Quantum bond vibrations in an acyclic C₁₄H₁₆²⁻ skeleton

In a Su–Schrieffer–Heeger model without Coulomb terms, 16 π electrons in all, each of spin ½, move on 14 carbon atoms, bonded along 1–2–3–4–5–6–7–8–9, 3–14, 4–10–11–12, 10–13. The one-electron matrix h has −t on each of the 13 bonds, and each t is the coordinate of its own untruncated oscillator, with the potential (t − 1)²/κ and the quantum ω. In units of an unstrained bond's hopping, κ = 1 and ω = 0.2. Enclose the ground energy E, counted from the free oscillators' zero-point energy.

Bounds are rounded outwards (lower ones down, upper ones up), and both terms of a bond's energy are rounded so as to lower it. The tables' gaps come from the printed numbers.

At t = 1, det(x + h) = (x² − x − 1)(x² + x − 1)(x¹⁰ − 10x⁸ + 32x⁶ − 38x⁴ + 15x² − 1). The occupied Hückel levels are −2.237, −1.720, −1.618, −1.162, −0.777, −0.618, −0.288, 0.288, which give −16.264. A Lewis structure that doubles 1–2, 3–14, 4–5, 6–7, 8–9, 10–13, at t = 2, gives E ≤ −6·3 = −18.

At any geometry the electrons' energy is at least −tr|X| + 2μ, with X = h − μ, and tr|X| ≤ tr(A + XA⁻¹X)/2 for every matrix A > 0. That is quadratic in the t's, so H lies above a set of softened harmonic oscillators. For μ = 0 and a diagonal A, each atom adds −A/2. A bond gains −ct², with c the mean of 1/A on its two atoms, and its ground energy is −c/(1 − κc) + (ω/2)(√(1 − κc) − 1).
A = 2.4, as in McClelland's bound, gives E ≥ −14·1.2 − 13(0.7143 + 0.0237) = −26.394. Better, take A = 1.9 on the five atoms with one bond, 2.5 on the six atoms with two bonds and 2.8 on the three atoms with three bonds:
three bonds of type 1–2: c = 44/95, 1 − κc = 51/95, energy −0.8628 − 0.0268
two bonds of type 1–3: c = 235/532, 1 − κc = 297/532, energy −0.7913 − 0.0253
three bonds of type 2–2: c = 2/5, 1 − κc = 3/5, energy −0.6667 − 0.0226
three bonds of type 2–3: c = 53/140, 1 − κc = 87/140, energy −0.6092 − 0.0212
two bonds of type 3–3: c = 5/14, 1 − κc = 9/14, energy −0.5556 − 0.0199
So E ≥ −(5·1.9 + 6·2.5 + 3·2.8)/2 − 3·0.8896 − 2·0.8166 − 3·0.6893 − 3·0.6304 − 2·0.5755 = −25.8621.

From above, relaxing the bonds to t = 1 + κp, with p the bond order, moves the levels to −3.42, −2.79, −2.64, −2.02, −1.54, −1.32, −0.44, 0.44, at an elastic cost of 5.636. From the unrounded levels, that determinant gives E ≤ −21.805, and mixing in states with one phonon and one electron–hole pair gives E ≤ −21.910 (20 ms). The unrounded levels' HOMO–LUMO gap goes from 0.330 to 0.878. The tables give upper minus lower bound relative to the upper bound's gain over Hückel, here 5.646. The choice A = |X|, with μ at the Fermi level, makes the inequality exact at one geometry. At the relaxed one its diagonal is 1.86, 2.25, 2.53, 2.30, 2.12, 2.19, 2.02, 2.32, 1.68, 2.53, 2.25, 1.86, 1.64, 1.64. The first two rows are worked above, and the last bound is a separate certificate with a full matrix A.
A | E ≥ | gap
a number | −26.394 | 79%
by number of bonds | −25.8621 | 70%
|X| with every t ≈ 1.62 | no bound: the oscillators are unstable | undefined
|X| at the relaxed geometry | no bound: the oscillators are unstable | undefined
optimized (30 ms) | −22.427 | 9.2%

The optimized A leaves frequencies of 0.36, 0.38, 0.39, 0.44, 0.49, 0.50, 0.56, 0.62, 0.67, 0.70, 0.74, 0.75, 0.77 times ω. Against the determinant it loses 0.622, 9.7% of that in the potential's minimum and 90.3% in zero-point energy, while the phonon admixture gains 0.105. Uncertified:
bonds | Hückel p | relaxed t | mean t in the lower bound
1–2, 11–12 | 0.90 | 1.95 | 1.89
2–3, 10–11 | 0.42 | 1.31 | 1.34
3–4, 4–10 | 0.49 | 1.48 | 1.44
3–14, 10–13 | 0.71 | 1.79 | 1.74
4–5 | 0.49 | 1.42 | 1.48
5–6 | 0.71 | 1.77 | 1.68
6–7 | 0.56 | 1.49 | 1.55
7–8 | 0.60 | 1.59 | 1.54
8–9 | 0.75 | 1.77 | 1.78

one change | range of relaxed t | E ≥, relaxed A | E ≥, optimized A | E ≤ | gap
ω = 0.03 | as above | unstable | −21.911 | −21.822 | 1.6%
ω = 0.3 | as above | unstable | −22.698 | −21.955 | 13%
ω = 0.5 | as above | unstable | −23.202 | −22.034 | 20%
ω = 1 | as above | unstable | −24.323 | −22.190 | 36%
κ = 0.1 | 1.04 to 1.09 | −16.902 | −16.899 | −16.824 | 13%
κ = 0.2 | 1.08 to 1.18 | −17.534 | −17.526 | −17.386 | 12%
κ = 0.3 | 1.11 to 1.28 | −18.162 | −18.146 | −17.948 | 12%
κ = 1.2 | 1.35 to 2.15 | unstable | −23.646 | −23.052 | 8.8%
κ = 1.5 | 1.40 to 2.44 | unstable | −25.482 | −24.771 | 8.4%